Lehmann's and Ritz's bounds from two functions for a quadratic-plus-quartic potential in three dimensions

A particle in three dimensions has H = −∇² + V with V = r⁴/10 + r² (ħ²/2m = 1). E₀ < E₁ < … are its levels with angular momentum ℓ = 1. Enclose E₀ and E₁ with 2 × 2 matrices.

Bounds, including those on roots, are rounded outwards (lower ones down, upper ones up). Percentage gaps come from the rounded numbers as printed.

Writing ψ = rYf(r), with Y a spherical harmonic, makes f a radial function in 5 dimensions, with ∇²f = f″ + 4f′/r and weight r⁴.

The harmonic potential V₀ = 9r²/4 has levels eₙ = (3/2)(4n + 5). Since
  V − V₀ + 125/32 = r⁴/10 − 5r²/4 + 125/32 = (1/10)(r² − 25/4)² ≥ 0
min–max gives E₂ ≥ 39/2 − 125/32 = 499/32 > 31/2.

Put K = H − 31/2, and take χ₁ = φ = e^(−3r²/4) and χ₂ = r²φ. Then Kχ₁ = (r⁴/10 − 5r²/4 − 8)φ and Kχ₂ = (r⁶/10 − 5r⁴/4 − 2r² − 10)φ. Averaging over the normalized φ², ⟨rⁿ⁺²⟩/⟨rⁿ⟩ = (n + 5)/3, so ⟨r²⟩ = 5/3, ⟨r⁴⟩ = 35/9, ⟨r⁶⟩ = 35/3, ⟨r⁸⟩ = 385/9, ⟨r¹⁰⟩ = 5005/27 and ⟨r¹²⟩ = 25025/27. Then
  A₁₁ = (χ₁, Kχ₁) = ⟨r⁴/10 − 5r²/4 − 8⟩ = 7/18 − 25/12 − 8 = −349/36
  A₁₂ = (χ₁, Kχ₂) = ⟨r⁶/10 − 5r⁴/4 − 2r² − 10⟩ = 7/6 − 175/36 − 10/3 − 10 = −613/36
  A₂₂ = (χ₂, Kχ₂) = ⟨r⁸/10 − 5r⁶/4 − 2r⁴ − 10r²⟩ = 77/18 − 175/12 − 70/9 − 50/3 = −139/4
  B₁₁ = (Kχ₁, Kχ₁) = ⟨r⁸/100 − r⁶/4 − 3r⁴/80 + 20r² + 64⟩ = 77/180 − 35/12 − 7/48 + 100/3 + 64 = 68183/720
  B₁₂ = (Kχ₁, Kχ₂) = ⟨r¹⁰/100 − r⁸/4 + 9r⁶/16 + 23r⁴/2 + 57r²/2 + 80⟩ = 1001/540 − 385/36 + 105/16 + 805/18 + 95/2 + 80 = 367079/2160
  B₂₂ = (Kχ₂, Kχ₂) = ⟨r¹²/100 − r¹⁰/4 + 93r⁸/80 + 3r⁶ + 29r⁴ + 40r² + 100⟩ = 1001/108 − 5005/108 + 2387/48 + 35 + 1015/9 + 200/3 + 100 = 141307/432
and the overlaps are S = [[1, 5/3], [5/3, 35/9]]. A is negative definite, with determinant 30415/648.

Write E = 31/2 − s. Ritz's det(A + sS) = 0 is 720s² − 10168s + 30415 = 0, with roots of at least 9.82086 and 4.30135. Lehmann's det(B + sA) = 0 is 15642000s² − 224711400s + 698145391 = 0, with roots of at most 9.82152 and 4.54439. The latter is Ritz's method for 1/K on the vectors Kχ, and gives lower bounds on E₀ and E₁, since K has no third negative level.

So 5.67848 ≤ E₀ ≤ 5.67914 and 10.95561 ≤ E₁ ≤ 11.19865, gaps of 0.012% and 4.5% of the numerical spacing. The uncertified numerical values are 5.678683 and 11.040887.